Rydberg blockade on a 23-site patch of the triangular lattice, at detuning Δ = −1

23 atoms sit on a triangular grid of spacing 1 (dots are empty):
 .   1   .   2   3   4
   5   6   7   8   9
10   .  11  12  13  14
  15  16  17  18  19
 .  20   .  21  22  23
A radius of 1.3 blockades 45 pairs. No such pair may be doubly excited. In units of half the Rabi frequency, H = −Σ σˣᵢ − Δk on the allowed configurations, where k counts excited atoms and Δ = −1. Bound the lowest energy E₀.

Bounds, including those on Hψ/ψ, ⟨k⟩ and the cliques' levels, are rounded outwards (lower ones down, upper ones up). Widths come from the printed bounds.

Keeping the blockade only inside the cliques {1,5,6}, {2,7,8}, {3,4,9}, {10}, {11,12,17}, {13,14,19}, {15,16,20}, {18,21,22}, {23} enlarges the space, which can only lower the energy. Each clique is then a superatom whose drive grows as √size, with lowest level −(−1 + √(1 + 4×3))/2 > −1.303 and −(−1 + √(1 + 4×1))/2 > −0.619, so E₀ ≥ −7×1.303 − 2×0.619 = −10.359.

Off-diagonal elements are ≤ 0, so E₀ ≥ min Hψ/ψ for any ψ > 0 (Barta). The N(k) configurations with k excitations leave at most F(k) atoms free to be excited. Take ψ = 0.46ᵏ. Then Hψ/ψ (last column) is lowest for an excited set that leaves the most free:
k | N | such a set | its free atoms | F | −k/0.46 + k − 0.46F ≥
0 | 1 | {} | {1…23} | 23 | −10.58
1 | 23 | {1} | {2,3,4,7…23} | 20 | −10.38
2 | 208 | {1,10} | {2,3,4,7,8,9,11,12,13,14,16…23} | 18 | −10.63
3 | 958 | {1,10,20} | {2,3,4,7,8,9,11,12,13,14,17,18,19,21,22,23} | 16 | −10.89
4 | 2427 | {1,4,10,20} | {2,7,8,11,12,13,14,17,18,19,21,22,23} | 13 | −10.68
5 | 3414 | {1,2,4,10,20} | {11,12,13,14,17,18,19,21,22,23} | 10 | −10.47
6 | 2585 | {1,4,10,14,20,23} | {2,7,8,11,12,17,18,21} | 8 | −10.73
7 | 983 | {1,2,4,10,14,20,23} | {11,12,17,18,21} | 5 | −10.52
8 | 166 | {1,2,4,10,11,14,20,23} | {18,21} | 2 | −10.32
9 | 9 | {1,2,4,10,11,13,20,21,23} | {} | 0 | −10.57
So this ψ gives E₀ ≥ −10.89. From above, ψ = 0.4ᵏ weights the rows by N×0.16ᵏ, mostly k = 0 (6.3%), k = 1 (23.1%), k = 2 (33.4%), k = 3 (24.6%), k = 4 (10.0%) and k = 5 (2.2%). The unrounded weights give ⟨k⟩ ≥ 2.168, so E₀ ≤ −(−1 + 2/0.4)⟨k⟩ ≤ −8.67.

Now let ψ be any function of k. Barta gives E₀ ≥ −10.67 if every ratio r(k) = ψ(k+1)/ψ(k) has F(k)r(k) ≤ 10.67 + k − k/r(k−1). Rounding each down:
  r(0) = 10.67/23 → 0.4639
  r(1) = (10.67 + 1 − 1/0.4639)/20 → 0.4757
  r(2) = (10.67 + 2 − 2/0.4757)/18 → 0.4703
  r(3) = (10.67 + 3 − 3/0.4703)/16 → 0.4556
  r(4) = (10.67 + 4 − 4/0.4556)/13 → 0.4531
  r(5) = (10.67 + 5 − 5/0.4531)/10 → 0.4634
  r(6) = (10.67 + 6 − 6/0.4634)/8 → 0.4652
  r(7) = (10.67 + 7 − 7/0.4652)/5 → 0.5245
  r(8) = (10.67 + 8 − 8/0.5245)/2 → 1.7086
and finally 10.67 + 9 − 9/1.7086 ≈ 14 ≥ 0. This is a tridiagonal eigenproblem with squared off-diagonals (k+1)F(k) = 23, 40, 54, 64, 65, 60, 56, 40, 18. Rayleigh's upper bound replaces F(k) by its mean (k+1)N(k+1)/N(k), giving 23, 2²×208/23 ≈ 36.2, 3²×958/208 ≈ 41.5, 4²×2427/958 ≈ 40.5, 5²×3414/2427 ≈ 35.2, 6²×2585/3414 ≈ 27.3, 7²×983/2585 ≈ 18.6, 8²×166/983 ≈ 10.8, 9²×9/166 ≈ 4.39.

Or each excited atom brings its own factor:
atoms | neighbours | factor | true occupation ≈
1, 20 | 1: {5,6} | 0.45 | 0.15
4, 23 | 4: {3,9} | 0.49 | 0.17
10 | 10: {5,15} | 0.62 | 0.16
2, 21 | 2: {3,7,8} | 0.45 | 0.13
5, 15 | 5: {1,6,10} | 0.4 | 0.08
14 | 14: {9,13,19} | 0.47 | 0.14
3, 22 | 3: {2,4,8,9} | 0.41 | 0.07
6, 16 | 6: {1,5,7,11} | 0.44 | 0.08
7, 17 | 7: {2,6,8,11,12} | 0.41 | 0.07
9, 19 | 9: {3,4,8,13,14} | 0.39 | 0.06
11 | 11: {6,7,12,16,17} | 0.44 | 0.08
8, 18 | 8: {2,3,7,9,12,13} | 0.43 | 0.06
12 | 12: {7,8,11,13,17,18} | 0.44 | 0.07
13 | 13: {8,9,12,14,18,19} | 0.43 | 0.06
Of the 10,774 configurations, none is worse than the first of these three:
  {1,4,8,11,14,18,20,23} excited, {10} free: 8 − 2/0.45 − 2/0.49 − 2/0.43 − 1/0.44 − 1/0.47 − 0.62 ≥ −10.198
  {1,4,8,10,11,14,18,20,23} excited, none free: 9 − 2/0.45 − 2/0.49 − 2/0.43 − 1/0.62 − 1/0.44 − 1/0.47 ≥ −10.191
  {1,2,4,11,13,20,21,23} excited, {10} free: 8 − 4/0.45 − 2/0.49 − 1/0.44 − 1/0.43 − 0.62 ≥ −10.189
So E₀ ≥ −10.198, against −10.89 with one factor.

Barta's and Rayleigh's bounds, each optimized separately, with parameters counted after symmetry and widths relative to the 8.8066 that driving provably gains:
  ψ(k), from the two tridiagonal eigenvalues (9 parameters): [−10.6655, −8.6811], 23%
  a factor per excited atom (14 parameters): [−10.1257, −8.7934], 15%
  × a function of k (22 parameters, 0.2 s): [−9.5394, −8.7958], 8.4%
  × a factor per free atom (34 parameters, 0.7 s): [−8.8937, −8.8062], 0.99%
  × pair factors at distance 2 in the blockade graph (64 parameters, 10 s): [−8.8507, −8.8063], 0.50%
  eigenvector (all 10,774 configurations): [−8.8067, −8.8066]

Elsewhere ψ(k) gives [−5.02, −4.64] at Δ = −4, [−14.48, −11.29] at Δ = 0, [−25.86, −20.88] at Δ = 2 and [−180.91, −180.22] at Δ = 20. For large Δ the ends approach −9Δ − 18/Δ and −9Δ − 4.39/Δ.